Two-electron density-matrix bounds for NF⁻, (9e, 6o)

The bond length is set to 1.48 Å. H is the Coulomb Hamiltonian of 9 electrons in the 6 natural orbitals of a ²B₂ CASSCF/cc-pVTZ solution, with 4 inner orbitals (3 a₁, 1 b₁) kept full. This finite model is defined by its integrals in double precision, and its lower bounds say nothing about the continuum.

Orbitals (C2v labels; main atomic weights):
1 (b₁): π*; N 2p 82%, F 2p 16%
2 (a₁): N 2sσ
3 (b₂): F 2pπ
4 (a₁): σ; F 2p 67%, N 2p 29%
5 (b₂): N 2pπ
6 (a₁): σ*; N 2p 64%, F 2p 22%

The determinant Φ with occupations |222210⟩ and unpaired spins up lies at −153.7671 hartree. E is H's lowest doublet eigenvalue, in millihartree (mEh) from there, and −E will be called the correlation energy. How closely does each positivity condition bound E, and what does it forbid?

Energy bounds are rounded outwards (lower ones down, upper ones up). The gaps and percentages that follow come from the printed numbers, and are rounded up where marked ≤ and down where marked ≥.

⟨H⟩ is linear in the one- and two-electron density matrices (the moments), so its minimum under conditions that every state obeys is a lower bound, here certified in interval arithmetic. The minimizing moments are called the optimum. With annihilators a, occupations n = a†a and their total N, ⟨B†B⟩ ≥ 0 for any linear combination B of monomials aa (D), a†a† (Q) or a†a (G). For aaa (T1) or a†aa (T2), the three-electron terms cancel in ⟨B†B + BB†⟩ ≥ 0. With S_z = S = 1/2, the sum rules are ⟨X(N↑ − 5)⟩ = ⟨X(N↓ − 4)⟩ = ⟨XS₊⟩ = 0 for X = 1 or a†a. They fix 10 ↑↑, 20 ↑↓ and 6 ↓↓ electron pairs, and 0, 2 and 1 hole pairs. The 314 distinct moments fill blocks of these sizes.
operators | A₁ | A₂ | B₁ | B₂
D, Q, ΔS_z = 0 | 14 | 4 | 6 | 12
D, Q, ΔS_z = ±1 | 4 | 2 | 3 | 6
G, ΔS_z = 0 | 28 | 8 | 12 | 24
G, ΔS_z = ±1 | 14 | 4 | 6 | 12
T1, ΔS_z = ±1/2 | 27 | 18 | 17 | 28
T1, ΔS_z = ±3/2 | 4 | 6 | 4 | 6
T2, ΔS_z = ±1/2 | 99 | 54 | 57 | 96
T2, ΔS_z = ±3/2 | 27 | 18 | 17 | 28

H couples Φ by V = 216 mEh to a function with occupations |222012⟩ that lies Δ = 1436 above it, so those two alone reach about Δ/2 − √(V² + Δ²/4) = −32. Full CI (22 ²B₂ functions) gives a state Ψ with the leading weights |222210⟩ 0.972, |222012⟩ 0.020, |221121⟩ 0.0044, |202212⟩ 0.0013, |212211⟩ 0.00067, |222111⟩ 0.00063 and occupations 1.999, 1.997, 1.995, 1.955, 1.005, 0.050. Ψ proves E ≤ −42.3843 and is numerically exact, so a lower bound's gap to that is its own slack. Among cheaper upper bounds, CISD (17 functions) gives −41.22, with excitations counted by orbital occupations.

In the ladder, Pauli caps each spin orbital at one electron. An eigenvalue is the least value of a condition's mean square over B with coefficients of norm 1, and the last column has those below −10⁻⁵ of the next two conditions, at each optimum.
conditions | E ≥ | gap | gap over −E | seconds | eigenvalues
D | −8001 | 7958.6157 | 18777% | 0.03 | Q −3.5, G −16
D+Pauli | −5342 | 5299.6157 | 12504% | 0.04 | Q −1.0, G −6.3
DQ | −74.5 | 32.1157 | 76% | 0.05 | G −0.10, T1 −0.10
DG | −56.79 | 14.4057 | 34% | 0.07 | Q −0.042, T1 −0.030
DQG | −42.701 | 0.3167 | 0.75% | 0.1 | T1 −0.00061, T2 −0.0011
DQG+T1 | −42.5637 | 0.1794 | 0.42% | 0.2 | T2 −0.00044
DQG+T2 | −42.3844 | 0.0001 | ≤ 0.00024% | 0.6 | –
DQG+T1+T2 | −42.3844 | 0.0001 | ≤ 0.00024% | 0.8 | –

D alone lets orbital 2 [N 2sσ] hold 3.93 electrons, and Pauli closes 33% of the D gap.

The D+Pauli optimum violates Q, for example on orbitals 2 [N 2sσ] and 5 [N 2pπ]. For B = a†₂↑a†₅↑, B†B = (1−n₂↑)(1−n₅↑) = 1 − n₂↑ − n₅↑ + n₂↑n₅↑ has the rounded mean 0.000 in Ψ, but −0.968 in that optimum. In all, Q closes 99.4% of the D+Pauli gap. Imposing this inequality alone gives E ≥ −5256, or 1.6% of the gain from Q. All of Q on these 2 orbitals gives E ≥ −4817, or 10% of that gain.

The DQ optimum violates G, for example on orbitals 3 [F 2pπ], 4 [σ], 5 [N 2pπ] and 6 [σ*]. Take B₁ = a†₆↑a₄↑, B₂ = a†₅↓a₃↓ and B₃ = a†₄↓a₆↓.
rounded mean of | Ψ | DQ
B₁†B₁ = n₄↑(1−n₆↑) = n₄↑ − n₄↑n₆↑ | 0.974 | 0.956
B₂†B₂ = n₃↓(1−n₅↓) = n₃↓ − n₃↓n₅↓ | 0.994 | 0.929
B₃†B₃ = (1−n₄↓)n₆↓ = n₆↓ − n₄↓n₆↓ | 0.022 | 0.039
B₁†B₂ = a†₄↑a₆↑a†₅↓a₃↓ = −a†₄↑a†₅↓a₆↑a₃↓ | 0.006 | 0.005
B₁†B₃ = a†₄↑a₆↑a†₄↓a₆↓ = a†₄↑a†₄↓a₆↓a₆↑ | −0.138 | −0.192
B₂†B₃ = a†₃↓a₅↓a†₄↓a₆↓ = a†₃↓a†₄↓a₆↓a₅↓ | −0.042 | −0.188
For B = B₁ + B₂ + 4B₃, the last column gives ⟨B†B⟩ = 0.956 + 0.929 + 16×0.039 + 2×0.005 − 8×0.192 − 8×0.188 = −0.521, against 0.892 in Ψ. In all, G closes 99.0% of the DQ gap. Imposing this 3×3 block alone gives E ≥ −61.86, or 40% of the gain from G. All of G on these 4 orbitals gives E ≥ −44.021, or 96% of that gain.

The DG optimum violates Q, for example on orbitals 4 [σ] and 6 [σ*]. For B = a†₄↑a†₆↑, B†B = (1−n₄↑)(1−n₆↑) = 1 − n₄↑ − n₆↑ + n₄↑n₆↑ has the rounded mean 0.000 in Ψ, but −0.010 in that optimum. In all, Q closes 98% of the DG gap. Imposing this inequality alone gives E ≥ −54.46, or 17% of the gain from Q. All of Q on these 2 orbitals gives E ≥ −52.69, or 29% of that gain.

The DQG optimum violates T1, for example on orbitals 1 [π*], 2 [N 2sσ], 4 [σ] and 6 [σ*]. Take B₁ = a₄↓a₁↓a₁↑, B₂ = a₄↓a₂↓a₂↑ and B₃ = a₆↓a₆↑a₄↓ (braces are anticommutators).
rounded mean of | Ψ | DQG
{B₁†, B₁} = n₁↑n₁↓n₄↓ + (1−n₁↑)(1−n₁↓)(1−n₄↓) = 1 − n₁↑ − n₁↓ − n₄↓ + n₁↑n₁↓ + n₁↑n₄↓ + n₁↓n₄↓ | 0.9770 | 0.9767
{B₂†, B₂} = n₂↑n₂↓n₄↓ + (1−n₂↑)(1−n₂↓)(1−n₄↓) | 0.9755 | 0.9757
{B₃†, B₃} = n₄↓n₆↑n₆↓ + (1−n₄↓)(1−n₆↑)(1−n₆↓) | 0.0020 | 0.0017
{B₁†, B₂} = [n₄↓ + (1−n₄↓)]a†₁↑a†₁↓a₂↓a₂↑ = a†₁↑a†₁↓a₂↓a₂↑ | 0.0009 | 0.0010
{B₁†, B₃} = [n₄↓ + (1−n₄↓)]a†₁↑a†₁↓a₆↓a₆↑ = a†₁↑a†₁↓a₆↓a₆↑ | −0.0239 | −0.0254
{B₂†, B₃} = [n₄↓ + (1−n₄↓)]a†₂↑a†₂↓a₆↓a₆↑ = a†₂↑a†₂↓a₆↓a₆↑ | −0.0353 | −0.0369
For B = B₁ + B₂ + 27B₃, the last column gives ⟨B†B + BB†⟩ = 0.9767 + 0.9757 + 729×0.0017 + 2×0.0010 − 54×0.0254 − 54×0.0369 = −0.1705, against 0.2155 in Ψ. In all, T1 closes 43% of the DQG gap. Imposing this 3×3 block alone gives E ≥ −42.659, or 31% of the gain from T1. All of T1 on these 4 orbitals gives E ≥ −42.636, or 47% of that gain.

The DQG optimum violates T2, for example on orbitals 4 [σ], 5 [N 2pπ] and 6 [σ*]. For B = a†₅↑a₆↓a₄↓, {B†, B} = n₄↓(1−n₅↑)n₆↓ + (1−n₄↓)n₅↑(1−n₆↓) = n₅↑ − n₄↓n₅↑ + n₄↓n₆↓ − n₅↑n₆↓ has the mean 0.0001 in Ψ, but −0.0002 in that optimum. In all, T2 closes 99.97% of the DQG gap. Imposing this inequality alone gives E ≥ −42.664, or 12% of the gain from T2. All of T2 on these 3 orbitals gives E ≥ −42.661, or 13% of that gain.

The DQG+T1 optimum violates T2, for example on orbitals 2 [N 2sσ], 5 [N 2pπ] and 6 [σ*]. Take B₁ = a†₂↑a₆↓a₅↓ and B₂ = a†₂↑a₅↓a₂↓.
rounded mean of | Ψ | DQG+T1
{B₁†, B₁} = (1−n₂↑)n₅↓n₆↓ + n₂↑(1−n₅↓)(1−n₆↓) = n₂↑ − n₂↑n₅↓ − n₂↑n₆↓ + n₅↓n₆↓ | 0.97231 | 0.97201
{B₂†, B₂} = (1−n₂↑)n₂↓n₅↓ + n₂↑(1−n₂↓)(1−n₅↓) | 0.00012 | −0.00001
{B₁†, B₂} = −[(1−n₂↑)n₅↓ − n₂↑(1−n₅↓)]a†₆↓a₂↓ = (n₂↑ − n₅↓)a†₆↓a₂↓ | −0.01031 | −0.01027
The last column's −0.00001 for B₂ is already impossible, and the cross term makes it worse. For B = B₁ + 58B₂, ⟨B†B + BB†⟩ = 0.97201 − 3364×0.00001 − 116×0.01027 = −0.25295, against 0.18003 in Ψ. In all, T2 closes 99.9% of the DQG+T1 gap. Imposing this 2×2 block alone gives E ≥ −42.5603, or 1.9% of the gain from T2. All of T2 on these 3 orbitals gives E ≥ −42.5593, or 2.5% of that gain.

The optima's moments, here and above, are uncertified. In this selection, n with no arrow counts both spins.
rounded mean of | Ψ | DQG+T1+T2 | DQG+T1 | DQG | DQ
n₁ | 1.999 | 1.999 | 1.998 | 1.998 | 1.997
n₂ | 1.997 | 1.997 | 1.997 | 1.996 | 1.994
n₃ | 1.995 | 1.995 | 1.994 | 1.994 | 1.933
n₄ | 1.955 | 1.955 | 1.955 | 1.955 | 1.922
n₅ | 1.005 | 1.005 | 1.006 | 1.006 | 1.069
n₆ | 0.050 | 0.050 | 0.050 | 0.051 | 0.084
a†₆↑a†₆↓a₄↓a₄↑ | −0.138 | −0.138 | −0.138 | −0.138 | −0.192
a†₆↑a†₆↓a₂↓a₂↑ | −0.035 | −0.035 | −0.036 | −0.037 | −0.042
a†₆↑a†₆↓a₁↓a₁↑ | −0.024 | −0.024 | −0.025 | −0.025 | −0.032

So −42.3844 ≤ E ≤ −42.3843. CISD provably holds at least 41.22/42.701 ≥ 96.5% of the correlation energy by DQG, and 41.22/42.3844 ≥ 97.2% by DQG+T1+T2.